A conformal image of the disc, of degree 6

The region is the image of |z| < 1 under f = z + z²/2 + z³/3 + 3z⁴/16 + z⁵/10 + z⁶/12. Bound the lowest eigenvalue λ of the continuum −∇² with a hard wall.

Bounds are rounded outwards (lower ones down, upper ones up). Gaps and percentages come from the printed bounds.

Here f′ = 1 + z + z² + 3z³/4 + z⁴/2 + z⁵/2. As (1 − z)f′ = 1 − z³/4 − z⁴/4 − z⁶/2 has a positive real part, f is close-to-convex and so one-to-one (Kaplan). Pulled back to the disc, with z = r exp(iθ), the problem is −∇²ψ = λ|f′|²ψ. The area is π(1 + 1/2 + 1/3 + 9/64 + 1/20 + 1/24) ≤ 2.06563π, so with j = 2.4048255…, Faber–Krahn gives λ ≥ j²/2.06563 ≥ 2.799. The trial state 1 − r² gives λ ≤ 1/(1/6 + 1/24 + 1/60 + 3/640 + 1/840 + 1/1344) ≤ 4.318. The torsion function solves −∇²w₁ = |f′|² term by term:

source | term of w₁ | ∫source×w₁/π
1 | (1 − r²)/4 | 355/1792
r² | (1 − r⁴)/16 | 0.070099
r⁴ | (1 − r⁶)/36 | 0.036377
9r⁶/16 | 9(1 − r⁸)/1024 | 0.012595
r⁸/4 | (1 − r¹⁰)/400 | 0.003802
r¹⁰/4 | (1 − r¹²)/576 | 0.002755
2r × cos θ | (r − r³)/4 × cos θ | 257/3360
2r³ × cos θ | (r − r⁵)/12 × cos θ | 107/2688
3r⁵/2 × cos θ | (r − r⁷)/32 × cos θ | 0.018407
3r⁷/4 × cos θ | 3(r − r⁹)/320 × cos θ | 0.006258
r⁹/2 × cos θ | (r − r¹¹)/240 × cos θ | 0.003025
2r² × cos 2θ | (r² − r⁴)/6 × cos 2θ | 41/1680
3r⁴/2 × cos 2θ | 3(r² − r⁶)/64 × cos 2θ | 0.011251
r⁶ × cos 2θ | (r² − r⁸)/60 × cos 2θ | 0.005089
3r⁸/4 × cos 2θ | (r² − r¹⁰)/128 × cos 2θ | 0.002763
3r³/2 × cos 3θ | 3(r³ − r⁵)/32 × cos 3θ | 0.006194
r⁵ × cos 3θ | (r³ − r⁷)/40 × cos 3θ | 0.002798
r⁷ × cos 3θ | (r³ − r⁹)/72 × cos 3θ | 0.002023
r⁴ × cos 4θ | (r⁴ − r⁶)/20 × cos 4θ | 1/700
r⁶ × cos 4θ | (r⁴ − r⁸)/48 × cos 4θ | 0.001029
r⁵ × cos 5θ | (r⁵ − r⁷)/24 × cos 5θ | 1/2016

The last column adds up to m₁ ≤ 0.52520. The disc with the same torsional rigidity πm₁ has a lower level (Kohler-Jobin), so λ ≥ j²/√(8m₁) ≥ 2.8213. Iterate −∇²wₙ₊₁ = |f′|²wₙ exactly, with mₙ = ∫|f′|²wₙ/π and m₀ = area/π. Then wₙ has the energy m₂ₙ₋₁/m₂ₙ, an upper bound, and the variance m₂ₙ₋₂/m₂ₙ − (m₂ₙ₋₁/m₂ₙ)². From below, Payne–Rayner's (∫ψ)² ≥ (4π/λ)∫ψ² gives λ²ⁿ⁺¹ ≥ 4/m₂ₙ, and Temple can use λ₂ ≥ 5.59, twice Faber–Krahn's bound (Krahn–Szegő).

n | m₂ₙ₋₁ | m₂ₙ | variance | Payne–Rayner | Temple | upper | Temple's gap/upper | time so far
1 | 0.5251929 | 0.1788463 | 2.9263 | 2.8174 | 1.833 | 2.937 | 38% | 3 ms
2 | 0.06284342 | 0.02219432 | 0.041 | 2.8259 | 2.816 | 2.8316 | 0.55% | 20 ms
3 | 0.007845503 | 0.002773793 | 0.00137 | 2.8267 | 2.82794 | 2.82844 | 0.018% | 70 ms

The best mixtures of the first two, three and four iterates put λ in [2.8217, 2.8289], [2.828308, 2.828326] and [2.828325, 2.828326]. Against the last upper bound, Faber–Krahn is 1.0% too low, and Kohler-Jobin 0.25%.